Weighted Anderson clusters for the spin-1 Heisenberg diamond chain

Each cell n ∈ ℤ has spins aₙ, bₙ and cₙ of length 1 (ħ = 1), and

H = Σₙ [aₙ·bₙ + aₙ·cₙ + bₙ·aₙ₊₁ + cₙ·aₙ₊₁ + 0.25 bₙ·cₙ].

Bound the ground-state energy per cell, e, by sharing each coupling among its copies in a finite cluster, equally and then optimally.

Gaps come from the printed, rounded bounds. A tiny safety margin can put a bound just below a level that is a round number.

If the translates of K add up to H, then e is at least K's lowest level. All bounds are verified and rounded outwards. On the consecutive sites a₁, b₁, c₁, a₂, b₂, c₂ (written a₁…c₂), equal shares give

K = (1/2) (a₁·b₁ + a₂·b₂ + a₁·c₁ + a₂·c₂) + b₁·a₂ + c₁·a₂ + (1/8) (b₁·c₁ + b₂·c₂).

The lowest sectors of K begin at −4.625 for total spin 0 (15 multiplets), −4.796 for 1 (36), −4.941 for 2 (40) and −4.136 for 3 (29). So e ≥ −4.941.

The lowest multiplet has ⟨a₁·b₁⟩ = −1.44 and ⟨a₂·b₂⟩ = −1.06; ⟨a₁·c₁⟩ = −1.44 and ⟨a₂·c₂⟩ = −1.06. To first order, moving part of a positive coupling to a copy with a higher mean raises the level. Optimizing and rounding gives

K = a₂·b₂ + a₂·c₂ + b₁·a₂ + c₁·a₂ + 0.125 b₁·c₁ + 0.125 b₂·c₂.

The lowest sectors of K begin at −4.000 for total spin 1, −4.75000 for 2, −4.75 for 3 and −4.75 for 4. So e ≥ −4.75001. These shares leave a₁ out altogether. This cluster's −4.75 in the table below was confirmed in exact arithmetic.

Matrix-product states of bond dimension χ give e ≤ −4.359 (χ = 2), −4.625 (χ = 4) and −4.643 (χ = 8 to 48). For 9 of the 14 clusters tried, picked by their results, the table has the lower bound with equal shares, that level's total spin, and the bound with optimized shares. A gap is the distance to −4.643 as a fraction of |e| ≈ 4.643.

cluster | spins | states | equal shares | total spin | gap | optimized | gap | time
a₁…a₂ | 4 | 81 | −5.75 | 0 | 24% | −5.75 | 24% | 0.01 s
a₁…b₂ | 5 | 243 | −5.322 | 1 | 15% | −5.301 | 14% | 0.03 s
b₁…c₂ | 5 | 243 | −4.75 | 3 | 2.3% | −4.75 | 2.3% | 0.01 s
c₁…a₃ | 5 | 243 | −5.322 | 1 | 15% | −5.301 | 14% | 0.03 s
a₁…c₂ | 6 | 729 | −4.941 | 2 | 6.4% | −4.75 | 2.3% | 0.05 s
b₁…b₃ | 7 | 2187 | −4.859 | 3 | 4.7% | −4.743 | 2.2% | 0.2 s
b₁…c₃ | 8 | 6561 | −4.700 | 4 | 1.2% | −4.695 | 1.1% | 0.2 s
a₁…c₃ | 9 | 19683 | −4.827 | 3 | 4.0% | −4.694 | 1.1% | 1 s
b₁…a₄ | 9 | 19683 | −4.827 | 3 | 4.0% | −4.694 | 1.1% | 1 s

So −4.694 ≤ e ≤ −4.643. The lower bound comes from the row b₁…a₄, whose shares are listed below. The cluster a₁…b₂, which cuts b₀·a₁, c₀·a₁ on the left and a₂·c₂, b₂·a₃, b₂·c₂ on the right, leaves an optimized gap of 0.658, which is 6.1 times the 0.107 of b₁…c₂, which cuts a₁·b₁, a₁·c₁ on the left and b₂·a₃, c₂·a₃ on the right. On b₁…b₃ optimizing gains 0.116. With the rest kept equal, reweighting aₙ·bₙ, bₙ·aₙ₊₁ and cₙ·aₙ₊₁ alone recovers over 99.9% of the unrounded gain; bₙ·cₙ alone, 2% (separate gains need not add up).

On b₁…a₄, the rounded shares below, listed from left to right, prove e ≥ −4.694. At the optimum, some state of the lowest level gives all copies of a term one mean. The means are uncertified.

term | copies' means at equal shares | new shares | common mean at the optimum | trial state
aₙ·bₙ | −1.31, −1.31 | 0.52, 0.48 | −1.239 | −1.223
aₙ·cₙ | −1.31, −1.31 | 0.52, 0.48 | −1.239 | −1.223
bₙ·aₙ₊₁ | −1.16, −1.08, −1.46 | 0.44, 0.54, 0.02 | −1.233 | −1.223
cₙ·aₙ₊₁ | −1.16, −1.08, −1.46 | 0.44, 0.54, 0.02 | −1.233 | −1.223
bₙ·cₙ | 1.00, 1.00, 1.00 | 0.08, 0.09, 0.08 | 1.000 | 1.000

Periodic rings have the uncertified energies per cell −4.7500 for 2 cells (below [−4.694, −4.643]) and −4.6660 for 3 (inside).

With coupling J on bₙ·cₙ, the cluster a₁…c₂ has these rounded best shares. The upper bounds use χ ≤ 16.

J | equal-share bound | shares of aₙ·bₙ | aₙ·cₙ | bₙ·cₙ | e ≥ | e ≤
0.125 | −5.066 | 0, 1 | 0, 1 | 0.0625, 0.0625 | −4.875 | −4.768
0.375 | −4.816 | 0, 1 | 0, 1 | 0.1875, 0.1875 | −4.625 | −4.518
0.5 | −4.797 | 0, 1 | 0, 1 | 0.25, 0.25 | −4.5 | −4.393
0.75 | −4.875 | 0, 1 | 0, 1 | 0.375, 0.375 | −4.25 | −4.143